Sharing the kinetic energy among the terms of the potential −1/√r + 4r^(3/2) + r⁴

In the continuum in three dimensions, H = −∇² + V(r) (ħ = 1, mass ½), with V(r) = −1/√r + 4r^(3/2) + r⁴. Bound the lowest level E for ℓ = 0, ℓ = 1 and ℓ = 3 by splitting H into three one-term problems. Errors, in brackets, are relative to the kinetic energy.

Bounds are rounded outwards (lower ones down, upper ones up), and the scaled levels ε are rounded down. Errors come from the printed numbers.

Give each term a share x of T = −∇². The lowest level of a sum is at least the sum of the lowest levels, which by scaling are ε/x^(1/3) for −1/√r, 4^(4/7) x^(3/7) ε for 4r^(3/2) and x^(2/3) ε for r⁴. Each ε is the level for coefficients of unit size. It depends on λ, where the centrifugal term is (λ² − ¼)/r². Validated node counts bound ε from below. The best shares make ⟨T⟩ equal in the pieces' own ground states. Next, λ²/r² can have its own shares y, so that a piece's kinetic part is proportional to x(−d²/dr² − 1/(4r²)) + yλ²/r², and its own λ is λ√(y/x). The best y make the pieces agree on ⟨1/r²⟩ too. Moments are uncertified, as is a piece's slack, which is its energy in the true state minus its lowest level. Errors are measured from the middle of the true level's interval.

For ℓ = 0, λ = 0.5, and the true level has 5.62753 < E < 5.62754, ⟨T⟩ ≈ 3.60 and ⟨1/r²⟩ ≈ 4.85. With ε = −0.438042, 2.70809 and 3.79967, equal shares give −0.632 + 3.734 + 1.827, or E ≥ 4.92 (20%), and ⟨T⟩ ≈ 0.632, 4.80 and 3.65. Shares 0.0907, 0.5563 and 0.353 give −0.97494 + 4.65098 + 1.89785, or E ≥ 5.573 (1.5%), with ⟨T⟩ ≈ 3.58, 3.58 and 3.58, and ⟨1/r²⟩ ≈ 6.35, 4.95 and 4.33. With both kinds of share:
term | x | y | own λ | ε | level | ⟨1/r²⟩ | share of slack
−1/√r | 0.06 | 0.147 | 0.78262 | −0.377308 | −0.9638 | 4.86 | 40%
4r^(3/2) | 0.55 | 0.574 | 0.51079 | 2.72539 | 4.6579 | 4.87 | 19%
r⁴ | 0.39 | 0.279 | 0.42290 | 3.56561 | 1.9033 | 4.88 | 41%
This sums to E ≥ 5.597 (0.85%), so y removes 44% of the error. The radial function exp(−½(r/b)²) has ⟨H⟩ ≈ 1.5/b² − 1.022766/√b + 5.11383b^(3/2) + 3.75b⁴. At b = 0.645 that is 3.60555 − 1.27349 + 2.64902 + 0.64904, so E ≤ 5.6302 (0.074%).

For ℓ = 1, λ = 1.5, and the true level has 10.42448 < E < 10.42449, ⟨T⟩ ≈ 6.11 and ⟨1/r²⟩ ≈ 1.60. With ε = −0.286611, 4.25082 and 7.10844, equal shares give −0.413 + 5.862 + 3.417, or E ≥ 8.86 (26%), and ⟨T⟩ ≈ 0.413, 7.54 and 6.83. Shares 0.0443, 0.4847 and 0.471 give −0.8100 + 6.8819 + 4.3032, or E ≥ 10.375 (0.81%), with ⟨T⟩ ≈ 6.09, 6.08 and 6.09, and ⟨1/r²⟩ ≈ 1.92, 1.66 and 1.52. With both kinds of share:
term | x | y | own λ | ε | level | ⟨1/r²⟩
−1/√r | 0.021 | 0.0592 | 2.5185 | −0.220634 | −0.7997 | 1.61
4r^(3/2) | 0.43 | 0.5188 | 1.6476 | 4.47012 | 6.8749 | 1.61
r⁴ | 0.549 | 0.422 | 1.3151 | 6.4616 | 4.3323 | 1.61
This sums to E ≥ 10.407 (0.29%), so y removes 65% of the error. The radial function r exp(−½(r/b)^2.1) has ⟨H⟩ ≈ 2.76237/b² − 0.871337/√b + 7.131904b^(3/2) + 7.08103b⁴. At b = 0.672 that is 6.11707 − 1.06292 + 3.92880 + 1.44402, so E ≤ 10.4270 (0.041%).

For ℓ = 3, λ = 3.5, and the true level has 20.34165 < E < 20.34166, ⟨T⟩ ≈ 11.8 and ⟨1/r²⟩ ≈ 0.733. With ε = −0.184006, 7.10007 and 14.9234, equal shares give −0.27 + 9.79 + 7.17, or E ≥ 16.6 (32%), and ⟨T⟩ ≈ 0.265, 12.6 and 14.3. Shares 0.0194, 0.375 and 0.6056 give −0.6848 + 10.2977 + 10.6821, or E ≥ 20.295 (0.40%), with ⟨T⟩ ≈ 11.8, 11.8 and 11.8, and ⟨1/r²⟩ ≈ 0.817, 0.757 and 0.715. With both kinds of share:
term | x | y | own λ | ε | level | ⟨1/r²⟩
−1/√r | 0.0073 | 0.0229 | 6.1990 | −0.131471 | −0.67773 | 0.733
4r^(3/2) | 0.3 | 0.4 | 4.0415 | 7.83618 | 10.32875 | 0.733
r⁴ | 0.6927 | 0.5771 | 3.1946 | 13.6437 | 10.68142 | 0.733
This sums to E ≥ 20.3324 (0.078%), so y removes 80% of the error. The radial function r³ exp(−½(r/b)^2.2) has ⟨H⟩ ≈ 5.6917/b² − 0.752789/√b + 10.18329b^(3/2) + 15.27212b⁴. At b = 0.695 that is 11.78345 − 0.90299 + 5.90018 + 3.56319, so E ≤ 20.3439 (0.019%).